A lower bound worked in full for triplet chlorocarbene (HCCl), (4e, 4o)

The model geometry, chosen for the triplet, is Cs, with these bond lengths in Å: C–Cl 1.66; C–H 1.09. Angle: H–C–Cl 127°. H is the Coulomb Hamiltonian of 4 electrons in the 4 natural orbitals of a ³A″ CASSCF/def2-SVP solution, with 10 inner orbitals (8 a′, 2 a″) kept full.

Orbitals (Cs labels; main atomic weights):
1 (a′): σ(C–H); H 1s 42%, C 2p 30%
2 (a″): C 2pπ
3 (a′): on C; C 2p 68%, C 2s 22%
4 (a′): σ*(C–H); H 1s 52%, C 2p 24%

With E_pq = Σ_σ a†_pσ a_qσ, and leaving out the constant energy of the nuclei and inner orbitals, H = Σ h_pq E_pq + ½ Σ (pq|rs)(E_pq E_rs − δ_qr E_ps). The integrals below, rounded to whole millihartrees (mEh), define this finite model, whose lower bounds say nothing about the continuum. Those not related to them by permutation symmetry are zero.
h₁₁ = −2318, h₂₂ = −1761, h₃₃ = −1798, h₄₄ = −1390, h₁₃ = −31, h₁₄ = −187, h₃₄ = 2
(11|11) = 694, (22|22) = 541, (33|33) = 590, (44|44) = 695, (11|22) = 479, (11|33) = 449, (11|44) = 663, (22|33) = 493, (22|44) = 478, (33|44) = 446
(12|12) = 50, (13|13) = 41, (14|14) = 154, (23|23) = 45, (24|24) = 33, (34|34) = 29
(11|13) = −37, (11|14) = 14, (11|34) = 25, (12|23) = 25, (12|24) = 34, (13|14) = 26, (13|22) = 19, (13|33) = 46, (13|34) = 1, (13|44) = −47, (14|22) = 104, (14|33) = 85, (14|34) = −43, (14|44) = −5, (22|34) = −16, (23|24) = 14, (33|34) = −25, (34|44) = 21

Enclose its lowest triplet energy E by a trial state and a certificate short enough to check.

Energy bounds are rounded outwards (lower ones down, upper ones up), and floors on eigenvalues and the certificate's constant are rounded down. Gaps come from the printed energies.

The determinant Φ with occupations |2110⟩ and parallel open spins has E₀ = 2h₁₁ + h₂₂ + h₃₃ + (11|11) + 2(11|22) + 2(11|33) + (22|33) − (12|12) − (13|13) − (23|23) = −5288. These orthogonal functions have its spin:
E₄₁²Φ/2, with coupling to Φ (14|14) = 154, lies −2h₁₁ + 2h₄₄ − (11|11) + (44|44) − 2(11|22) − 2(11|33) + 2(22|44) + 2(33|44) + (12|12) + (13|13) − (24|24) − (34|34) = 1878 above it
E₄₂E₂₁Φ, with squared norm 2 and coupling to Φ h₁₄ + (11|14) + (12|24) + (14|22) + (14|33) = 50
E₄₁E₄₃Φ, with coupling to Φ (14|34) = −43
E₃₁E₄₁Φ, with coupling to Φ (13|14) = 26
E₃₁E₄₃Φ, with squared norm 2 and coupling to Φ −h₁₄ − (11|14) + (12|24) + 2(13|34) − (14|22) − (14|33) = 20
On Φ and these, H − E₀ has the lower triangle [0; 154, 1878; 50, −72, 1764; −43, 88, −22, 1648; 26, −18, −68, −1, 1380; 20, 2, −120, 58, 8, 1796]. The coefficients 1, −0.08, −0.03, 0.03, −0.02, −0.01 give E ≤ −5288 − 16.8052/1.0097 ≤ −5304.64. Full CI, which is numerically exact, gives E ≤ −5305.054, so the correlation energy E₀ − E is 17.054 mEh.

On 4 electrons, H is a sum over pairs of K = (h + h′)/3 + v, where h and h′ act on the pair's two electrons and v is their repulsion. A triplet has on average 2 singlet and 4 triplet pairs. Each costs at least K's lowest eigenvalue for its spin (the D condition). The normalized pair 11 has 2×(−2318)/3 + 694 = −851.3, and 12 has (−2318 − 1761)/3 + 479 ± 50. Here are K's blocks, as rounded lower triangles, each with a floor on its eigenvalues that was proved by exact elimination.
Singlet 11, 13, 14, 22, 33, 34, 44: [−851.3; −66.9, −882.0; −68.4, 51.7, −419.0; 50.0, 35.4, 48.1, −633.0; 41.0, 50.4, 1.4, 45.0, −608.7; 36.8, 23.7, −100.3, 19.8, −34.4, −587.7; 154.0, −60.8, −95.2, 33.0, 29.0, 30.6, −231.7] ≥ −963.1
Singlet 12, 23, 24: [−830.7; 33.7, −648.3; 75.7, −1.3, −539.3] ≥ −854.5
Triplet 12, 23, 24: [−930.7; 16.3, −738.3; −7.7, −29.3, −605.3] ≥ −932.2
Triplet 13, 14, 34: [−964.0; −0.3, −727.0; −21.7, −14.3, −645.7] ≥ −965.5
So E ≥ −2×963.1 − 4×965.5 = −5788.2, a gap of 2833% of the correlation energy.

Holes give the Q condition. The full shell has the Fock elements F₁₁ = −2318 + 694 + 2×479 − 50 + 2×449 − 41 + 2×663 − 154 = 1313, F₂₂ = −1761 + 541 + 2×479 − 50 + 2×493 − 45 + 2×478 − 33 = 1552, F₃₃ = −1798 + 590 + 2×449 − 41 + 2×493 − 45 + 2×446 − 29 = 1453, F₄₄ = −1390 + 695 + 2×663 − 154 + 2×478 − 33 + 2×446 − 29 = 2263, F₁₃ = −60, F₁₄ = 165 and F₃₄ = −24, and the energy tr(h + F) = −686. Its 4 holes have −F for h and the same repulsion, and form 2 singlet and 4 triplet pairs.
Singlet 11, 13, 14, 22, 33, 34, 44: [−181.3; −24.0, −432.0; −58.0, 59.0, −375.0; 50.0, 35.4, 48.1, −493.7; 41.0, 93.3, 1.4, 45.0, −378.7; 36.8, 31.0, −70.0, 19.8, −24.0, −763.7; 154.0, −60.8, −84.9, 33.0, 29.0, 41.0, −813.7] ≥ −876.2
Singlet 12, 23, 24: [−426.0; 64.0, −463.7; 83.0, 6.0, −760.7] ≥ −780.5
Triplet 12, 23, 24: [−526.0; −14.0, −553.7; −15.0, −22.0, −826.7] ≥ −829.4
Triplet 13, 14, 34: [−514.0; 7.0, −683.0; −29.0, 16.0, −821.7] ≥ −826.4
So E ≥ −686 − 2×876.2 − 4×829.4 = −5756.0, a gap of 2644%.

Subtracting squares first does better. Let γ_pq = ⟨E_pq⟩ and Γ_pq,rs = Σ_στ ⟨a†_pσ a†_qτ a_sτ a_rσ⟩ = Γ_qp,sr = Γ_rs,pq in a real state, so that ⟨H⟩ = Σ h_pq γ_pq + ½ Σ (pr|qs) Γ_pq,rs. ‖B‖² is ⟨B†B⟩ summed over any spin components, P†_pq = a†_p↑a†_q↓ + a†_q↑a†_p↓ (one term if p = q), T†_pq creates a normalized triplet pair, and σ_pq = a†_p σ a_q with Pauli's matrices.
s₁ = ‖P†₃₃ + 0.34P†₁₃ + 0.24P†₁₁ + 0.03P†₃₄‖² = 1.2906 − 0.1732γ₁₁ − 1.1165γ₃₃ − 0.0009γ₄₄ − 0.8432γ₁₃ − 0.0204γ₁₄ − 0.06γ₃₄ + 0.0288Γ₁₁,₁₁ + 0.1156Γ₁₃,₁₃ + 0.1156Γ₁₃,₃₁ + 0.5Γ₃₃,₃₃ + 0.0009Γ₃₄,₃₄ + 0.0009Γ₃₄,₄₃ + 0.1632Γ₁₁,₁₃ + 0.24Γ₁₁,₃₃ + 0.0144Γ₁₁,₃₄ + 0.68Γ₁₃,₃₃ + 0.0204Γ₁₃,₃₄ + 0.0204Γ₁₃,₄₃ + 0.06Γ₃₃,₃₄
s₂ = ‖P†₁₂ + P†₂₃ + 0.09P†₂₄‖² = 4.0162 − γ₁₁ − 2.0081γ₂₂ − γ₃₃ − 0.0081γ₄₄ − 2γ₁₃ − 0.18γ₁₄ − 0.18γ₃₄ + Γ₁₂,₁₂ + Γ₁₂,₂₁ + Γ₂₃,₂₃ + Γ₂₃,₃₂ + 0.0081Γ₂₄,₂₄ + 0.0081Γ₂₄,₄₂ + 2Γ₁₂,₂₃ + 0.18Γ₁₂,₂₄ + 2Γ₁₂,₃₂ + 0.18Γ₁₂,₄₂ + 0.18Γ₂₃,₂₄ + 0.18Γ₂₃,₄₂
s₃ = ‖P†₁₁ − 0.19P†₁₃ + 0.11P†₄₄ + 0.04P†₃₄‖² = 1.0875 − 1.0361γ₁₁ − 0.0377γ₃₃ − 0.0137γ₄₄ + 0.38γ₁₃ + 0.0152γ₁₄ − 0.0088γ₃₄ + 0.5Γ₁₁,₁₁ + 0.0361Γ₁₃,₁₃ + 0.0361Γ₁₃,₃₁ + 0.0016Γ₃₄,₃₄ + 0.0016Γ₃₄,₄₃ + 0.00605Γ₄₄,₄₄ − 0.38Γ₁₁,₁₃ + 0.08Γ₁₁,₃₄ + 0.11Γ₁₁,₄₄ − 0.0152Γ₁₃,₃₄ − 0.0152Γ₁₃,₄₃ − 0.0418Γ₁₃,₄₄ + 0.0088Γ₃₄,₄₄
s₄ = ‖T†₁₄ + 0.24T†₁₃‖² = 3.1728 − 1.5864γ₁₁ − 0.0864γ₃₃ − 1.5γ₄₄ − 0.72γ₃₄ + 0.0288Γ₁₃,₁₃ − 0.0288Γ₁₃,₃₁ + 0.5Γ₁₄,₁₄ − 0.5Γ₁₄,₄₁ + 0.24Γ₁₃,₁₄ − 0.24Γ₁₃,₄₁
s₅ = ‖σ₁₄ + 0.83σ₁₁ − 0.09σ₄₁ − 0.08σ₂₂‖² = 2.091γ₁₁ + 0.0192γ₂₂ + 3γ₄₄ + 4.98γ₁₄ − 2.0667Γ₁₁,₁₁ + 0.1328Γ₁₂,₁₂ + 0.2656Γ₁₂,₂₁ − 2.0162Γ₁₄,₁₄ − 1.0081Γ₁₄,₄₁ − 0.0192Γ₂₂,₂₂ − 4.5318Γ₁₁,₁₄ + 0.54Γ₁₁,₄₄ + 0.2912Γ₁₂,₂₄ + 0.1456Γ₁₂,₄₂
s₆ = ‖P†₁₁ + 0.84P†₂₂ + 0.56P†₁₃ + 0.08P†₃₄‖² = 2.3456 − 1.3136γ₁₁ − 0.7056γ₂₂ − 0.32γ₃₃ − 0.0064γ₄₄ − 1.12γ₁₃ − 0.0896γ₁₄ + 0.5Γ₁₁,₁₁ + 0.3136Γ₁₃,₁₃ + 0.3136Γ₁₃,₃₁ + 0.3528Γ₂₂,₂₂ + 0.0064Γ₃₄,₃₄ + 0.0064Γ₃₄,₄₃ + 1.12Γ₁₁,₁₃ + 0.84Γ₁₁,₂₂ + 0.16Γ₁₁,₃₄ + 0.9408Γ₁₃,₂₂ + 0.0896Γ₁₃,₃₄ + 0.0896Γ₁₃,₄₃ + 0.1344Γ₂₂,₃₄
s₇ = ‖P†₁₄ + 0.23P†₁₃‖² = 2.1058 − 1.0529γ₁₁ − 0.0529γ₃₃ − γ₄₄ − 0.46γ₃₄ + 0.0529Γ₁₃,₁₃ + 0.0529Γ₁₃,₃₁ + Γ₁₄,₁₄ + Γ₁₄,₄₁ + 0.46Γ₁₃,₁₄ + 0.46Γ₁₃,₄₁
s₈ = ‖P†₂₃ − 0.99P†₁₂ − 0.1P†₂₄‖² = 3.9802 − 0.9801γ₁₁ − 1.9901γ₂₂ − γ₃₃ − 0.01γ₄₄ + 1.98γ₁₃ − 0.198γ₁₄ + 0.2γ₃₄ + 0.9801Γ₁₂,₁₂ + 0.9801Γ₁₂,₂₁ + Γ₂₃,₂₃ + Γ₂₃,₃₂ + 0.01Γ₂₄,₂₄ + 0.01Γ₂₄,₄₂ − 1.98Γ₁₂,₂₃ + 0.198Γ₁₂,₂₄ − 1.98Γ₁₂,₃₂ + 0.198Γ₁₂,₄₂ − 0.2Γ₂₃,₂₄ − 0.2Γ₂₃,₄₂
s₉ = ‖σ₁₄ − 0.09σ₄₁ − 0.08σ₂₂ + 0.06σ₄₃‖² = 0.0243γ₁₁ + 0.0192γ₂₂ + 0.0108γ₃₃ + 3γ₄₄ − 0.0324γ₁₃ − 2.0162Γ₁₄,₁₄ − 1.0081Γ₁₄,₄₁ − 0.0192Γ₂₂,₂₂ − 0.0072Γ₃₄,₃₄ − 0.0036Γ₃₄,₄₃ + 0.54Γ₁₁,₄₄ + 0.2912Γ₁₂,₂₄ + 0.1456Γ₁₂,₄₂ − 0.36Γ₁₃,₄₄ + 0.0216Γ₁₄,₃₄ + 0.0108Γ₁₄,₄₃ + 0.0096Γ₂₃,₂₄ + 0.0192Γ₂₃,₄₂
s₁₀ = ‖E₂₄ + 0.16E₂₁‖² = 0.0256γ₁₁ + γ₄₄ + 0.32γ₁₄ + 0.0256Γ₁₂,₂₁ + Γ₂₄,₄₂ + 0.32Γ₁₂,₂₄

In ⟨H⟩ − 156s₁ − 39.6s₂ − 384s₃ − 118.6s₄ − 28s₅ − 54s₆ − 157s₇ − 16s₈ − 124s₉ − 12s₁₀, these coefficients change:
constant: −1.2906×156 − 4.0162×39.6 − 1.0875×384 − 3.1728×118.6 − 2.3456×54 − 2.1058×157 − 3.9802×16 ≥ −1675.23
γ₁₁: −2318 + 0.1732×156 + 39.6 + 1.0361×384 + 1.5864×118.6 − 2.091×28 + 1.3136×54 + 1.0529×157 + 0.9801×16 − 0.0243×124 − 0.0256×12 ≈ −1475.32
γ₂₂: −1761 + 2.0081×39.6 − 0.0192×28 + 0.7056×54 + 1.9901×16 − 0.0192×124 ≈ −1614.45
γ₃₃: −1798 + 1.1165×156 + 39.6 + 0.0377×384 + 0.0864×118.6 + 0.32×54 + 0.0529×157 + 16 − 0.0108×124 ≈ −1519.26
γ₄₄: −1390 + 0.0009×156 + 0.0081×39.6 + 0.0137×384 + 1.5×118.6 − 3×28 + 0.0064×54 + 157 + 0.01×16 − 3×124 − 12 ≈ −1516.87
γ₁₃: −62 + 0.8432×156 + 2×39.6 − 0.38×384 + 1.12×54 − 1.98×16 + 0.0324×124 ≈ 35.64
γ₁₄: −374 + 0.0204×156 + 0.18×39.6 − 0.0152×384 − 4.98×28 + 0.0896×54 + 0.198×16 − 0.32×12 = −504.8
γ₃₄: 4 + 0.06×156 + 0.18×39.6 + 0.0088×384 + 0.72×118.6 + 0.46×157 − 0.2×16 ≈ 178.28
Γ₁₁,₁₁: 347 − 0.0288×156 − 0.5×384 + 2.0667×28 − 0.5×54 ≈ 181.37
Γ₁₂,₁₂: 479 − 39.6 − 0.1328×28 − 0.9801×16 = 420
Γ₁₂,₂₁: 50 − 39.6 − 0.2656×28 − 0.9801×16 − 0.0256×12 ≈ −13.03
Γ₁₃,₁₃: 449 − 0.1156×156 − 0.0361×384 − 0.0288×118.6 − 0.3136×54 − 0.0529×157 ≈ 388.45
Γ₁₃,₃₁: 41 − 0.1156×156 − 0.0361×384 + 0.0288×118.6 − 0.3136×54 − 0.0529×157 ≈ −12.72
Γ₁₄,₁₄: 663 − 0.5×118.6 + 2.0162×28 − 157 + 2.0162×124 ≈ 753.16
Γ₁₄,₄₁: 154 + 0.5×118.6 + 1.0081×28 − 157 + 1.0081×124 ≈ 209.53
Γ₂₂,₂₂: 270.5 + 0.0192×28 − 0.3528×54 + 0.0192×124 ≈ 254.37
Γ₂₃,₂₃: 493 − 39.6 − 16 = 437.4
Γ₂₃,₃₂: 45 − 39.6 − 16 = −10.6
Γ₂₄,₂₄: 478 − 0.0081×39.6 − 0.01×16 ≈ 477.52
Γ₂₄,₄₂: 33 − 0.0081×39.6 − 0.01×16 − 12 ≈ 20.52
Γ₃₃,₃₃: 295 − 0.5×156 = 217
Γ₃₄,₃₄: 446 − 0.0009×156 − 0.0016×384 − 0.0064×54 + 0.0072×124 ≈ 445.79
Γ₃₄,₄₃: 29 − 0.0009×156 − 0.0016×384 − 0.0064×54 + 0.0036×124 ≈ 28.35
Γ₄₄,₄₄: 347.5 − 0.00605×384 ≈ 345.18
Γ₁₁,₁₃: −74 − 0.1632×156 + 0.38×384 − 1.12×54 ≈ −14.02
Γ₁₁,₁₄: 28 + 4.5318×28 ≈ 154.89
Γ₁₁,₂₂: 50 − 0.84×54 = 4.64
Γ₁₁,₃₃: 41 − 0.24×156 = 3.56
Γ₁₁,₃₄: 52 − 0.0144×156 − 0.08×384 − 0.16×54 ≈ 10.39
Γ₁₁,₄₄: 154 − 0.11×384 − 0.54×28 − 0.54×124 = 29.68
Γ₁₂,₂₃: 50 − 2×39.6 + 1.98×16 = 2.48
Γ₁₂,₂₄: 68 − 0.18×39.6 − 0.2912×28 − 0.198×16 − 0.2912×124 − 0.32×12 ≈ 9.6
Γ₁₂,₃₂: 38 − 2×39.6 + 1.98×16 = −9.52
Γ₁₂,₄₂: 208 − 0.18×39.6 − 0.1456×28 − 0.198×16 − 0.1456×124 ≈ 175.57
Γ₁₃,₁₄: 50 − 0.24×118.6 − 0.46×157 ≈ −50.68
Γ₁₃,₂₂: 50 − 0.9408×54 ≈ −0.8
Γ₁₃,₃₃: 92 − 0.68×156 = −14.08
Γ₁₃,₃₄: 2 − 0.0204×156 + 0.0152×384 − 0.0896×54 ≈ −0.18
Γ₁₃,₄₁: 52 + 0.24×118.6 − 0.46×157 ≈ 8.24
Γ₁₃,₄₃: 170 − 0.0204×156 + 0.0152×384 − 0.0896×54 ≈ 167.82
Γ₁₃,₄₄: −86 + 0.0418×384 + 0.36×124 ≈ −25.31
Γ₁₄,₃₄: −94 − 0.0216×124 ≈ −96.68
Γ₁₄,₄₃: −86 − 0.0108×124 ≈ −87.34
Γ₂₂,₃₄: 28 − 0.1344×54 ≈ 20.74
Γ₂₃,₂₄: −32 − 0.18×39.6 + 0.2×16 − 0.0096×124 ≈ −37.12
Γ₂₃,₄₂: 28 − 0.18×39.6 + 0.2×16 − 0.0192×124 ≈ 21.69
Γ₃₃,₃₄: −50 − 0.06×156 = −59.36
Γ₃₄,₄₄: 42 − 0.0088×384 ≈ 38.62
Sharing each, unrounded, among its equal moments gives new integrals, and a new K.
Singlet 11, 13, 14, 22, 33, 34, 44: [−620.80; −1.51, −622.46; −9.46, 8.49, −34.70; 4.64, −0.57, 48.08, −567.57; 3.56, −1.56, 1.41, 45.00, −578.84; 7.35, −0.32, −86.07, 14.67, 0.05, −537.90; 29.68, −17.90, −126.05, 33.00, 29.00, 69.33, −320.89] ≥ −623.95
Singlet 12, 23, 24: [−622.95; 2.42, −617.77; 8.45, 22.00, −545.74] ≥ −623.98
Triplet 12, 23, 24: [−596.90; 0.06, −596.57; 1.15, 0.31, −586.78] ≥ −597.04
Triplet 13, 14, 34: [−597.02; 0.25, −453.77; 0.13, 1.27, −594.60] ≥ −597.04
So E ≥ −1675.23 − 2×623.98 − 4×597.04 = −5311.35, a gap of 37%, and with the short trial state −5311.35 ≤ E ≤ −5304.64.

What each square buys, with the weights optimized afresh each time:
square | E ≥ with those up to it | E ≥ with all but it
s₁ | −5695 | −5441.6
s₂ | −5629 | −5422.3
s₃ | −5604 | −5602
s₄ | −5470.0 | −5340.2
s₅ | −5425.5 | −5371.6
s₆ | −5377.8 | −5389.7
s₇ | −5346.0 | −5363.1
s₈ | −5321.5 | −5335.5
s₉ | −5311.9 | −5321.5
s₁₀ | −5310.7 | −5311.9

A semidefinite program over all squares of aa, a†a† and a†a (DQG) certifies −5306.661 (a gap of 9.4%, in 0.07 s). Adding T1 and T2′, the sums of two squares of cubic operators whose three-electron terms cancel, gives −5305.055 (exact but for rounding).